Certifying the spin gap of a C₁₂H₁₀ hydrocarbon with one square and one pentagon in the Hubbard model

The molecule is C₁₂H₁₀, with the SMILES C=CC=CC=C1C=C2C=CC2=C1. Its 12 carbons, numbered in that order, have one π orbital each, and the 13 bonds are 1–2–…–12, 6–12 and 8–11. The Hamiltonian is H = −t Σ hᵢⱼ + U Σ nᵢ↑nᵢ↓, where hᵢⱼ = Σσ (c†ᵢσ cⱼσ + h.c.) hops along a bond. Here t = 1 and U = 1.5, so energies are in units of t.

For 12 π electrons in this finite lattice model, E(S) is the lowest energy with total spin S. Which spin lies lowest, and by how much?

Bounds are rounded outwards (lower ones down, upper ones up). Gaps and percentages come from the rounded numbers.

The Hückel levels are −2.427, −1.835, −1.483, −0.885, −0.802, −0.222, 0.243, 0.555, 0.963, 1.627, 2.019 and 2.247, so 12 free electrons close a shell below a gap of 0.465. Atom by atom, the frontier orbitals are (0.40, 0.09, −0.38, −0.18, 0.34, 0.25, −0.14, −0.28, 0.37, 0.37, −0.28, −0.14) at −0.222 and (0.43, −0.10, −0.41, 0.20, 0.36, −0.29, −0.14, 0.32, −0.26, −0.26, 0.32, −0.14) at 0.243. The odd ring on atoms 6, 7, 8, 11 and 12 puts the graph outside Lieb's theorem. The table has the first four of the seven possible spins.

S | multiplets | free electrons | E(S) ≤ (Lanczos vector)
0 | 226,512 | −15.31 | −11.336
1 | 382,239 | −14.84 | −10.978
2 | 196,625 | −13.49 | −10.013
3 | 44,044 | −11.64 | −8.667

The trial states suggest Δ = E(1) − E(0) ≈ 0.358, but a positive lower bound on Δ needs a lower bound on E(1) above −11.336. We minimize ⟨H⟩ over moments for which ⟨A†B⟩ is a positive semidefinite matrix, and verify the dual solution in interval arithmetic. The sector enters as ⟨A†Z⟩ = 0 for Z = Σnᵢ − 12 and the total Sᶻ − S and S⁺, which annihilate a multiplet's top state. Moments are averaged over the symmetry (7↔12, 8↔11, 9↔10). Rung 0 draws A and B from 1, cᵢσ, nᵢ, nᵢ↑nᵢ↓, cᵢ↑cᵢ↓ and the spins Sᵢ, and each later rung adds a family, all together with adjoints, spin-rotated images and i ↔ j.

rung | added | moments | seconds | E(0) ≥ | E(1) ≥ | Δ ≥ | Δ ≤
0 | – | 309 and 564 | 0.5 | −15.296 | −14.796 | −3.460 | 4.318
1 | nᵢ↓cᵢ↑ on the 12 atoms | 432 and 810 | 0.6 | −11.787 | −11.430 | −0.094 | 0.809
2 | Sᶻᵢcⱼ↑ + S⁻ᵢcⱼ↓ on the 13 bonds | 901 and 1779 | 3.8 | −11.552 | −11.201 | 0.135 | 0.574
3 | Sᶻᵢcₖ↑ + S⁻ᵢcₖ↓ on the 15 pairs i, k two bonds apart | 1748 and 3640 | 27 | −11.456 | −11.131 | 0.205 | 0.478

Rung 2 is the first to prove Δ > 0, and the last bracket is 76% as wide as the expected gap. For the other spins, rung 1 without the condition on S⁺ gives E(S) ≥ −10.448 for all S ≥ 2. So the ground state is a singlet, and these bounds put every other spin at least 0.205 higher. The differences of each rung's two lower bounds, 0.357, 0.351 and 0.325 from rung 1 on, are only estimates. At rung 2, a rotation-invariant mixture with only ⟨S²⟩ ≥ 2 has 901 moments and gives E(1) ≥ −11.554, a loss of 0.353. Keeping Sᶻ = 1 but dropping the condition on S⁺ gives −11.201, with no loss at these digits.

Some uncertified moments at rung 3, beside the symmetry-averaged trial states', are:

moment | S = 0, optimum | S = 0, trial | S = 1, optimum | S = 1, trial
⟨Sᶻ₁⟩ | 0.000 | 0.000 | 0.204 | 0.222
⟨Sᶻ₂⟩ | 0.000 | 0.000 | −0.024 | −0.037
⟨Sᶻ₃⟩ | 0.000 | 0.000 | 0.162 | 0.187
⟨Sᶻ₄⟩ | 0.000 | 0.000 | 0.018 | 0.013
⟨Sᶻ₅⟩ | 0.000 | 0.000 | 0.114 | 0.126
⟨Sᶻ₆⟩ | 0.000 | 0.000 | 0.074 | 0.093
⟨Sᶻ₇⟩ | 0.000 | 0.000 | 0.024 | −0.012
⟨Sᶻ₈⟩ | 0.000 | 0.000 | 0.100 | 0.116
⟨h₁₂⟩ | 1.577 | 1.624 | 1.424 | 1.431
⟨h₂₃⟩ | 1.017 | 0.971 | 1.155 | 1.166
⟨h₃₄⟩ | 1.370 | 1.411 | 1.111 | 1.052
⟨h₄₅⟩ | 1.139 | 1.102 | 1.351 | 1.427
⟨h₅₆⟩ | 1.220 | 1.264 | 0.925 | 0.832
⟨h₆₇⟩ | 0.939 | 0.918 | 1.058 | 1.093
⟨h₇₈⟩ | 1.419 | 1.454 | 1.255 | 1.281
⟨h₈₉⟩ | 0.827 | 0.800 | 0.878 | 0.849
electrons per orbital at −0.802 | 1.933 | 1.948 | 1.890 | 1.940
electrons per orbital at −0.222 | 1.794 | 1.880 | 1.105 | 1.016
electrons per orbital at 0.243 | 0.180 | 0.111 | 0.860 | 0.984
electrons per orbital at 0.555 | 0.101 | 0.071 | 0.164 | 0.069

For other values of U the first rungs give these lower bounds on Δ.

U | E(0) ≤ | E(1) ≤ | difference | rung 1 | rung 2
1 | −12.541 | −12.157 | 0.384 | 0.142 | 0.261
2 | −10.249 | −9.912 | 0.337 | −0.327 | 0.012
4 | −7.025 | −6.755 | 0.270 | −0.963 | −0.334
8 | −4.020 | −3.938 | 0.082 | −1.077 | −0.419
16 | −2.099 | −2.081 | 0.018 | −0.709 | −0.267